Ground-state bootstrap of a double well coupled to two harmonic modes

On the whole of ℝ³, with ħ = 1, H = 0.5p_x² + 0.25p_y² + 0.5p_z² + V and
  V = 0.5(x² − 1)² + 0.25y² + 0.5x²y² + 2(z − y)².
Bound the ground energy E₀ on both sides.

Bounds, including derived ones, are rounded outwards (lower ones down, upper ones up). Widths, growth factors and percentages come from the printed numbers, and keep two significant digits.

Expanded, V = 0.5x⁴ + 0.5x²y² − x² + 2.25y² − 4yz + 2z² + 0.5. The ground state is invariant under x → −x and (y, z) → (−y, −z). The partial derivatives of V are
  V_x = 2x³ + xy² − 2x
  V_y = x²y + 4.5y − 4z
  V_z = −4y + 4z
Stationarity, ⟨[H, O]⟩ = 0, gives
  O = xp_x: ⟨p_x²⟩ = 2⟨x⁴⟩ + ⟨x²y²⟩ − 2⟨x²⟩
  O = yp_y: ⟨p_y²⟩ = 2⟨x²y²⟩ + 9⟨y²⟩ − 8⟨yz⟩
  O = zp_z: ⟨p_z²⟩ = −4⟨yz⟩ + 4⟨z²⟩
  O = 2yp_z − zp_y: −⟨x²yz⟩ − 8⟨y²⟩ + 3.5⟨yz⟩ + 4⟨z²⟩ = 0
So E₀ = ⟨ε⟩, with ε = 1.5x⁴ + 1.5x²y² − 2x² + 4.5y² − 8yz + 4z² + 0.5.

Every state has ⟨O†O⟩ ≥ 0, and the ground state also has ⟨O†[H, O]⟩ ≥ 0, as O cannot lower its energy. For O = ∂_x + W, with a polynomial W, these are ⟨P⟩ ≥ 0 and ⟨N⟩ ≥ 0, where
  P = xV_x + W² − W_x, N = ½V_xx − 2WV_x + 0.5W_x² + 0.25W_y² + 0.5W_z², and likewise in the other variables, with their own ⟨p²⟩ from above as the first term of P.

From below:
  O = ∂_x + 0.4x: P₁ = 2x⁴ + x²y² − 1.84x² − 0.4
  O = ∂_y + 2.2y − 1.4z: P₂ = 2x²y² + 13.84y² − 14.16yz + 1.96z² − 2.2
  O = ∂_z − 1.4y + 1.7z: P₃ = 1.96y² − 8.76yz + 6.89z² − 1.7
  ε − 0.5P₁ − 0.25P₂ − 0.5P₃ = 0.5x⁴ + 0.5x²y² − 1.08x² + 0.06y² − 0.08yz + 0.065z² + 2.1
This equals 1.5 + 0.5x²y² + Σ vᵀGv, where the positive pivots of G's Gaussian elimination show that it is a sum of squares:
  v = (x², 1), G = [0.5, −0.54; −0.54, 0.6], pivots ≈ 0.50, 0.017
  v = (z, y), G = [0.065, −0.04; −0.04, 0.06], pivots ≈ 0.065, 0.035
Hence E₀ ≥ 1.5.

Give weight 1 to x and y and weight 2 to z and each momentum. Both conditions, for all O up to a total weight, and stationarity, for products of two such O, form a semidefinite program in the moments. Its least and greatest ⟨H⟩ bound E₀, and its duals are checked exactly. The width between the bounds is relative to the zero-point energy, E₀ − min V ≈ 2.10.

constraints | free moments | lower | upper | width | seconds
⟨V⟩ with position moments only | 7 | 0 | none | — | 0.06
weight 2, without ⟨O†[H, O]⟩ ≥ 0 | 7 | 1.55 | none | — | 0.08
weight 2 (10 operators) | 7 | 1.55 | 2.47 | 0.44 | 0.1
weight 3 (22 operators) | 20 | 2.091 | 2.22 | 0.061 | 0.2
weight 4 (49 operators) | 38 | 2.102941 | 2.1059 | 0.0014 | 0.5
weight 5 (91 operators) | 81 | 2.10301536 | 2.103038 | 1.1×10⁻⁵ | 4
weight 6 (168 operators) | 131 | 2.10301605 | 2.10301608 | 1.4×10⁻⁸ | 28

Trial states give E₀ ≤ 2.37 (Hartree product) and E₀ ≤ 2.10301609 (24 oscillator states a variable). The bootstrap's upper bound passes the first at weight 3.

With constraints left out at weight 4, each bound's distance from the opposite end of the best interval, [2.10301605, 2.10301608], grows by the factor in brackets:

restriction | lower | upper
no O above weight 2 mixes three variables | 2.102931 (×1.1) | 2.1065 (×1.2)
⟨O†[H, O]⟩ ≥ 0 only to weight 3, stationarity kept | 2.091 (×160) | 2.22 (×41)
⟨O†O⟩ only to weight 3 | 2.0993 (×49) | 2.169 (×23)
no O of weight 4 acts on x | 2.092 (×150) | 2.22 (×41)
no O of weight 4 acts on y | 2.10224 (×10) | 2.143 (×14)

The same constraints bound other means. The further columns are uncertified.

mean of | certified at weight 4 | a loose optimum at weight 2, without ⟨O†[H, O]⟩ ≥ 0 | Hartree product state
x² | [0.5498, 0.5525] | 1.10 | 0.57
y² | [0.31548, 0.31594] | 0.44 | 0.16
z² | [0.45510, 0.45552] | 0.57 | 0.25
x²y² | [0.15594, 0.15660] | 0 within 10⁻⁴ | 0.090
yz | [0.23357, 0.23401] | 0.35 | 0 within 10⁻⁴
x²z² | [0.2376, 0.2387] | not fixed | 0.14
x⁴ | [0.7314, 0.7363] | 1.22 | 0.78
p_x² | [0.5191, 0.5243] | 0.23 | 0.51

The variance of z is at least 0.455, so the dipole sum rule makes its polarizability at least 4 × 0.455² ≥ 0.828. A Gaussian with variances 0.48, 0.16 and 0.25 gives E₀ ≤ 2.416, above the best upper bound by 15% of the zero-point energy. The harmonic approximation min V + ½Σω, with min V ≈ 0 and ω ≈ 0.69, 2, 2.50, gives 2.595, which is provably too high.